Three spins coupled to one boson mode

X and Z are Pauli matrices, a string is a product of them, and a annihilates a boson. Enclose the lowest eigenvalue E₀ of
  (a) H = −Z₁Z₂ − X₁ − X₂ − 2X₃ + a†a + (a + a†)(2Z₁ + 2Z₂ + Z₃)
  (b) H = Z₁Z₂ − 3X₁ − 3X₂ − 2X₃ + a†a + (a + a†)(Z₁ + 2Z₂ + Z₃)
  (c) H = Z₁Z₂ − 4X₁ − 2X₂ − 3X₃ + a†a + (a + a†)(Z₁ + Z₂ + 2Z₃)
  (d) H = −2Z₁Z₂ − X₁ − 2X₂ − 2X₃ + 2a†a + (a + a†)(Z₁ + Z₂ + Z₃)

Bounds are rounded outwards (lower ones down, upper ones up). Percentages come from the rounded numbers as printed.

(a) A mode of frequency ω that couples to a spin operator Q has ωa†a + (a + a†)Q = ω(a + Q/ω)†(a + Q/ω) − Q²/ω. The first term is nonnegative, and is dropped. Here Q²/ω is
  (2Z₁ + 2Z₂ + Z₃)²/1 = 9 + 8Z₁Z₂ + 4Z₁Z₃ + 4Z₂Z₃, for a
so H ≥ −9 + K, with K = −9Z₁Z₂ − X₁ − X₂ − 2X₃ − 4Z₁Z₃ − 4Z₂Z₃. On any set of mutually anticommuting strings P, Σ⟨P⟩² ≤ 1, because the operator Σ⟨P⟩P has the mean Σ⟨P⟩² and squares to that same number. These inequalities can be added with weights. The weighted sets
  4 × {Z₁Z₂, X₁}
  3 × {Z₁Z₂, X₂}
  3 × {X₃, Z₁Z₃}
  3 × {X₃, Z₂Z₃}
add up to 7⟨Z₁Z₂⟩² + 4⟨X₁⟩² + 3⟨X₂⟩² + 6⟨X₃⟩² + 3⟨Z₁Z₃⟩² + 3⟨Z₂Z₃⟩² ≤ 13. By Cauchy–Schwarz, with each squared coupling divided by its coefficient in that sum,
  ⟨K⟩² ≤ 13·(81/7 + 1/4 + 1/3 + 4/6 + 16/3 + 16/3) = 25649/84,
so E₀ ≥ −26.4742.

For an upper bound, give the spins (⟨Z⟩, ⟨X⟩) = (−1, 0), (−1, 0), (−0.96, 0.28), so that ⟨Q⟩ is −4.96 for a. A coherent state with a = −⟨Q⟩/ω adds −⟨Q⟩²/ω, and ⟨H⟩ = −(−1)·(−1) − 2·0.28 − 24.6016 = −26.1616.

Hence −26.4742 ≤ E₀ ≤ −26.1616, a gap of 1.2% of the trial energy's depth below the mean over all spin states with no bosons (at 0). Numerically (uncertified) E₀ ≈ −26.2485, so the lower bound has 72% of the slack.

(b) Here Q²/ω is
  (Z₁ + 2Z₂ + Z₃)²/1 = 6 + 4Z₁Z₂ + 2Z₁Z₃ + 4Z₂Z₃, for a
so H ≥ −6 + K, with K = −3Z₁Z₂ − 3X₁ − 3X₂ − 2X₃ − 2Z₁Z₃ − 4Z₂Z₃. The weighted sets
  4 × {Z₁Z₂, X₁}
  1 × {X₁, Z₁Z₃}
  2 × {X₃, Z₁Z₃}
  5 × {X₂, Z₂Z₃}
  1 × {X₃, Z₂Z₃}
add up to 4⟨Z₁Z₂⟩² + 5⟨X₁⟩² + 5⟨X₂⟩² + 3⟨X₃⟩² + 3⟨Z₁Z₃⟩² + 6⟨Z₂Z₃⟩² ≤ 13. By Cauchy–Schwarz,
  ⟨K⟩² ≤ 13·(9/4 + 9/5 + 9/5 + 4/3 + 4/3 + 16/6) = 8723/60,
so E₀ ≥ −18.0576.

For an upper bound, give the spins (⟨Z⟩, ⟨X⟩) = (−0.96, 0.28), (−0.96, 0.28), (−0.96, 0.28), so that ⟨Q⟩ is −3.84 for a. Then ⟨H⟩ = (−0.96)·(−0.96) − 3·0.28 − 3·0.28 − 2·0.28 − 14.7456 = −16.064.

Hence −18.0576 ≤ E₀ ≤ −16.064, a gap of 12% of the trial energy's depth below the mean over all spin states with no bosons (at 0). Numerically E₀ ≈ −16.2028, so the lower bound has 93% of the slack.

(c) Here Q²/ω is
  (Z₁ + Z₂ + 2Z₃)²/1 = 6 + 2Z₁Z₂ + 4Z₁Z₃ + 4Z₂Z₃, for a
so H ≥ −6 + K, with K = −Z₁Z₂ − 4X₁ − 2X₂ − 3X₃ − 4Z₁Z₃ − 4Z₂Z₃. The weighted sets
  1 × {Z₁Z₂, X₁}
  3 × {X₁, Z₁Z₃}
  1 × {X₃, Z₁Z₃}
  2 × {X₂, Z₂Z₃}
  2 × {X₃, Z₂Z₃}
add up to ⟨Z₁Z₂⟩² + 4⟨X₁⟩² + 2⟨X₂⟩² + 3⟨X₃⟩² + 4⟨Z₁Z₃⟩² + 4⟨Z₂Z₃⟩² ≤ 9. By Cauchy–Schwarz,
  ⟨K⟩² ≤ 9·(1 + 16/4 + 4/2 + 9/3 + 16/4 + 16/4) = 162,
so E₀ ≥ −6 − 9√2 ≥ −18.7280.

For an upper bound, give the spins (⟨Z⟩, ⟨X⟩) = (0.8, 0.6), (0.96, 0.28), (0.96, 0.28), so that ⟨Q⟩ is 3.68 for a. Then ⟨H⟩ = 0.8·0.96 − 4·0.6 − 2·0.28 − 3·0.28 − 13.5424 = −16.5744.

Hence −18.7280 ≤ E₀ ≤ −16.5744, a gap of 13% of the trial energy's depth below the mean over all spin states with no bosons (at 0). Numerically E₀ ≈ −16.6907, so the lower bound has 95% of the slack.

(d) Here Q²/ω is
  (Z₁ + Z₂ + Z₃)²/2 = 3/2 + Z₁Z₂ + Z₁Z₃ + Z₂Z₃, for a
so H ≥ −3/2 + K, with K = −3Z₁Z₂ − X₁ − 2X₂ − 2X₃ − Z₁Z₃ − Z₂Z₃. The weighted sets
  1 × {Z₁Z₂, X₁}
  2 × {Z₁Z₂, X₂}
  1 × {X₃, Z₁Z₃}
  1 × {X₃, Z₂Z₃}
add up to 3⟨Z₁Z₂⟩² + ⟨X₁⟩² + 2⟨X₂⟩² + 2⟨X₃⟩² + ⟨Z₁Z₃⟩² + ⟨Z₂Z₃⟩² ≤ 5. By Cauchy–Schwarz,
  ⟨K⟩² ≤ 5·(9/3 + 1 + 4/2 + 4/2 + 1 + 1) = 50,
so E₀ ≥ −3/2 − 5√2 ≥ −8.5711.

For an upper bound, give the spins (⟨Z⟩, ⟨X⟩) = (0.96, 0.28), (0.96, 0.28), (0.8, 0.6), so that ⟨Q⟩ is 2.72 for a. Then ⟨H⟩ = −2·0.96·0.96 − 0.28 − 2·0.28 − 2·0.6 − 0.5·7.3984 = −7.5824.

Hence −8.5711 ≤ E₀ ≤ −7.5824, a gap of 13% of the trial energy's depth below the mean over all spin states with no bosons (at 0). Numerically E₀ ≈ −7.7354, so the lower bound has 85% of the slack.